Pairing of 15 active neutrons in the orbits below ²⁰⁸Pb: quasi-spin bounds

Above a frozen core, the model keeps four levels (i13/2, p3/2, f5/2, p1/2) at ε = 0, 0.7, 1, 1.6 MeV, with room for 7, 2, 3, 1 time-reversed pairs. Of the 15 neutrons, one in f5/2 stays unpaired (seniority 1), and its fixed energy 1 is left out. With p_j pairs in level j, and S₊ = Σ S_j₊ creating a pair in any state,
H = 1.4 p₂ + 2 p₃ + 3.2 p₄ − G S₊S₋, G = 0.6 MeV.
Bound the lowest energy E in this sector.

Bounds are rounded outwards (lower ones down, upper ones up), and the terms that go into them to the safe side. Gaps come from the printed numbers, unless stated otherwise.

Blocking leaves Ω = 7, 2, 2, 1 places for 7 pairs. The levels are quasi-spins 7/2, 1, 1, 1/2, with S_j₊S_j₋ = p_j(Ω_j − p_j + 1). The Fermi sea p = (7, 0, 0, 0) gives E ≤ 0 − 0.6·(7·1) = −4.2. The total quasi-spin is ≤ 6, so its Casimir gives S₊S₋ ≤ 7·6 = 42 and E ≥ 0 − 0.6·42 = −25.2. The state φ that attains 42 fills each level to 7/12, and has energy (7/12)·10 − 25.2 ≤ −19.36.

Cauchy–Schwarz. Here the hole ordering S₊S₋ = S₋S₊ + 2 does better. With weights w = 0.48, 0.19, 0.19, 0.14 of sum 1, S₋S₊ ≤ Σ S_j₋S_j₊/w_j, so H ≥ Σ f_j(p_j) − 1.2 with convex f_j:
f₁ = −(0.6/0.48)(p + 1)(7 − p), increments −6.25, −3.75, −1.25, 1.25, 3.75, 6.25, 8.75
f₂ = 1.4 p − (0.6/0.19)(p + 1)(2 − p), increments 1.40, 7.72
f₃ = 2 p − (0.6/0.19)(p + 1)(2 − p), increments 2.00, 8.32
f₄ = 3.2 p − (0.6/0.14)(p + 1)(1 − p), increments 7.49
The 7 smallest increments end at 3.75 (next: 6.25) and give p = (5, 1, 1, 0), so E ≥ −15 − 4.916 − 4.316 − 4.286 − 1.2 ≥ −29.72.

Pair vibrations (RPA). Close the lowest level, with seven pairs and energy 0. Let b = S_j₋/√Ω_j above and S_j₊/√Ω_j below. Then b†b is at most the number of excitations and [b, b†] ≤ 1, so Bogoliubov's sum of squares for true bosons, if stable, still bounds H from below. Give the bosons the coupling 0.07, and bound the other 0.53 of G by the Casimir. The modes solve
7/z + 2/(1.4 − z) + 2/(2 − z) + 1/(3.2 − z) = 1/0.07.
At z = 0.774 the left side is at most 9.044 + 3.195 + 1.632 + 0.413 < 1/0.07, so this chemical potential is stable, and the root below that is ≤ 0.774. Its shift from the closed level gives the zero-point energy, so E ≥ 0 − (0.774 − 0) − 0.53·42 ≥ −23.04.

Barta. No off-diagonal element of H is positive, so E is at least the least local energy Hψ/ψ of any ψ > 0. With the amplitude Π x_j^p_j on each placement of the 7 pairs, Hψ/ψ = Σ 2ε_j p_j − G[7 + (Σ p_j/x_j)(Σ (Ω_j − p_j) x_j)]. For x = 1, 0.808, 0.756, 0.66, the five lowest of the 18 fillings p and the highest are
(5, 2, 0, 0): 2.8 − 0.6·(7 + 7.4753·4.172) ≥ −20.113
(7, 0, 0, 0): 0 − 0.6·(7 + 7·3.788) ≥ −20.110
(2, 2, 2, 1): 10 − 0.6·(7 + 8.636·5) ≥ −20.108
(3, 2, 2, 0): 6.8 − 0.6·(7 + 8.1208·4.66) ≥ −20.106
(6, 1, 0, 0): 1.4 − 0.6·(7 + 7.2377·3.98) ≥ −20.084
(5, 0, 1, 1): 5.2 − 0.6·(7 + 7.838·4.372) ≥ −19.561
So E ≥ −20.113.

Two-level pieces. Write H as a sum of three pieces, each with one step of the spectrum and a share of G, so that E is at least the sum of their minima. With q pairs above level k, a piece is tridiagonal in q, for two quasi-spins that Perron–Frobenius makes maximal.
k | piece | quasi-spins | q | lowest ≥
1 | 1.4 q − 0.324 S₊S₋ | 7/2, 5/2 | 0 to 5 | −9.919
2 | 0.6 q − 0.126 S₊S₋ | 9/2, 3/2 | 0 to 3 | −4.388
3 | 1.2 q − 0.15 S₊S₋ | 11/2, 1/2 | 0 to 1 | −5.795
Piece 1 has diagonal (−2.268, −4.108, −4.652, −3.9, −1.852, 1.492) and off-diagonal −0.324·(√35, √96, √135, √128, √75). Shifted by 9.919, its pivots are 7.65, 5.33, 3.38, 1.82, 0.692, 0.027 > 0.
Piece 2 has diagonal (−2.646, −2.802, −2.454, −1.602) and off-diagonal −0.126·(√63, √96, √75). Shifted by 4.388, its pivots are 1.74, 1.01, 0.428, 0.0023 > 0.
Piece 3 has diagonal (−5.25, −4.35) and off-diagonal −0.15·(√35). Shifted by 5.795, its pivots are 0.545, 4.6×10⁻⁵ > 0.
Summing all three, E ≥ −20.102.

The projected BCS state (S₁₊ + 0.82 S₂₊ + 0.75 S₃₊ + 0.64 S₄₊)⁷|blocked⟩/7! has a squared norm of about 175, the t⁷ coefficient of (1 + t)⁷ (1 + 0.6724 t)² (1 + 0.5625 t)² (1 + 0.4096 t). It has ⟨p⟩ ≈ 4.52, 1.08, 0.986, 0.407 and, from unrounded values, Σ 2ε_j⟨p_j⟩ ≤ 4.79371 and ⟨S₊S₋⟩ ≥ 41.12783, so E ≤ 4.79371 − 0.6·41.12783 ≤ −19.8829. Barta's least and greatest local energies Hψ/ψ for a converged ψ > 0 (18 components, 10 ms) give −19.8835 ≤ E ≤ −19.8834, with ⟨p⟩ ≈ 4.52, 1.09, 0.992, 0.405. That upper bound is a gain of 15.6834 MeV on the sea, of which this projected state misses 0.0032%.

The column G = 0.6 gives the gap from each lower bound above to −19.8834, as a share of that gain. The other two use their own gains, and retuned, unrounded bounds.
method | G = 0.15 | G = 0.6 | G = 2.4 | time
Casimir | 281% | 34% | 7.3% | <1 ms
Cauchy–Schwarz | 94% | 63% | 43% | 40 ms
bosons | 124% | 20% | 4.5% | 60 ms
Barta | 38% | 1.5% | 0.076% | 20 ms
two-level pieces | 26% | 1.4% | 0.070% | 20 ms